Building the Kantorovich potential of five atoms on 10 sites of a triangular lattice

A finite lattice model has five atoms, at most one per site. Along two unit vectors at 60°, the sites are A (0,0), B (1,0), C (2,0), D (0,1), E (1,1), F (2,1), G (3,1), H (0,2), J (1,2), K (0,3):

  A B C
   D E F G
    H J
     K

The soft-core pair energy 100/(1 + r⁶/27) is rounded to w = 96, 50, 30, 7, 4, 1 at squared distances r² = 1, 3, 4, 7, 9, 13. The mean occupations are ρ = A 0.7, B 0.2, C 0.4, D 0.7, E 0.2, F 0.5, G 0.7, H 0.7, J 0.2, K 0.7. A plan is a mixture of configurations (lists of occupied sites) with these means, and V is the least mean repulsion of any plan. No quantum state with these occupations has less.

The pair energies are
   B  C  D  E  F  G  H  J  K
A 96 30 96 50  7  1 30  7  4
B    96 96 96 50  7 50 30  7
C       50 96 96 50 30 50  7
D          96 30  4 96 50 30
E             96 30 96 96 50
F                96 50 96 30
G                    7 50  7
H                      96 96
J                         96

Given any potential u on the sites, call a configuration's repulsion minus its sum of u its net energy. If c is the lowest of the 252 net energies, averaging gives V ≥ c + Σ u_i ρ_i. Start from the potential of ρ less the one unit of charge nearest the site (its own first), rounded: u = A 109, B 191, C 156, D 213, E 273, F 188, G 70, H 217, J 226, K 116. The lowest is BDEGK, with c = 423 − 191 − 213 − 273 − 70 − 116 = −440, so V ≥ −440 + 801.9 = 361.9.

If every lowest configuration has at most k atoms in a set S, but ρ(S) > k, raising u on S by δ gains δ(ρ(S) − k), until a fuller configuration ties. Each step scans many sets for an S with a large gain. It lists the configurations that are lowest, then one that ties with them soonest and its present net energy.
1. S = ADHK has ρ = 2.8 but gets 2 from BDEGK. AEGHK has 3 there, at 371 − 109 − 273 − 70 − 217 − 116 = −414, so δ = 26. Now u = (135, 191, 156, 239, 273, 188, 70, 243, 226, 142), c = −492, V ≥ 382.7.
2. S = CDFGH has ρ = 3 but gets 2 from AEGHK, BDEGK. BDGHK has 3 there, at 400 − 191 − 239 − 70 − 243 − 142 = −485, so δ = 7. Now u = (135, 191, 163, 246, 273, 195, 77, 250, 226, 142), c = −506, V ≥ 389.7.
3. S = FG has ρ = 1.2 but gets 1 from AEGHK, BDEGK, BDGHK. BDFGK has 2 there, at 357 − 191 − 246 − 195 − 77 − 142 = −494, so δ = 12. Now u = (135, 191, 163, 246, 273, 207, 89, 250, 226, 142), c = −518, V ≥ 392.1.
4. S = ADFGH has ρ = 3.3 but gets at most 3 from AEGHK, BDEGK, BDFGK, BDGHK. ADFGH has 5 there, at 417 − 135 − 246 − 207 − 89 − 250 = −510, so δ = 8/2 = 4. Now u = (139, 191, 163, 250, 273, 211, 93, 254, 226, 142), c = −530, V ≥ 393.3.
5. S = CJ has ρ = 0.6 but gets none from ADFGH, ADFGK, AEGHK, BDFGK, BDGHK. ABGHJ has 1 there, at 374 − 139 − 191 − 93 − 254 − 226 = −529, so δ = 1. Now u = (139, 191, 164, 250, 273, 211, 93, 254, 227, 142), c = −530, V ≥ 393.9.
6. S = CDEJ has ρ = 1.5 but gets 1 from ABGHJ, ACFHK, ACGHK, ADFGH, ADFGK, AEGHK, BDFGK, BDGHK. ADEGK has 2 there, at 368 − 139 − 250 − 273 − 93 − 142 = −529, so δ = 1. Now u = (139, 191, 165, 251, 274, 211, 93, 254, 228, 142), c = −531, V ≥ 394.4.
7. S = CD has ρ = 1.1 but gets at most 1 from ABGHJ, ACFHK, ACGHK, ADEGK, ADFGH, ADFGK, AEGHK, BDFGK, BDGHJ, BDGHK. ACDFK has 2 there, at 380 − 139 − 165 − 251 − 211 − 142 = −528, so δ = 3. Now u = (139, 191, 168, 254, 274, 211, 93, 254, 228, 142), c = −534, V ≥ 394.7.

The lowest configurations can now be mixed into ρ, and such a plan attains the bound:
probability | configuration | repulsion | sum of u
0.3 | ACFHK | 30 + 7 + 30 + 4 + 96 + 30 + 7 + 50 + 30 + 96 = 380 | 914
0.2 | ADEGK | 96 + 50 + 1 + 4 + 96 + 4 + 30 + 30 + 50 + 7 = 368 | 902
0.2 | BDGHJ | 96 + 7 + 50 + 30 + 4 + 96 + 50 + 7 + 50 + 96 = 486 | 1020
0.1 | ADFGH | 96 + 7 + 1 + 30 + 30 + 4 + 96 + 96 + 50 + 7 = 417 | 951
0.1 | ADFGK | 96 + 7 + 1 + 4 + 30 + 4 + 30 + 96 + 30 + 7 = 305 | 839
0.1 | CDGHK | 50 + 50 + 30 + 7 + 4 + 96 + 30 + 7 + 7 + 96 = 377 | 911
Hence V = 0.3·380 + 0.2·368 + 0.2·486 + 0.1·417 + 0.1·305 + 0.1·377 = 394.7, which is 102.82 below the mean field, Σ_{i<j} w_ij ρ_i ρ_j = 497.52. Relative to that 102.82, the gap was 32% initially, 4.9% after step 2, 1.4% after step 4 and 0.29% after step 6.

An error in the potential leaves the bound valid, at this price:
change | a lowest configuration | change in c | change in Σ u_i ρ_i | loss
u_A + 5 | ACDFK | −5 | 3.5 | 1.5
u_A − 5 | BDFGK | 0 | −3.5 | 3.5
u_G + 5 | ACGHK | −5 | 3.5 | 1.5
u_G − 5 | ACDFK | 0 | −3.5 | 3.5
u_K + 5 | ACDFK | −5 | 3.5 | 1.5
u_K − 5 | ADFGH | 0 | −3.5 | 3.5
u_C + 5 | ACDFK | −5 | 2 | 3
u_C − 5 | ADEGK | 0 | −2 | 2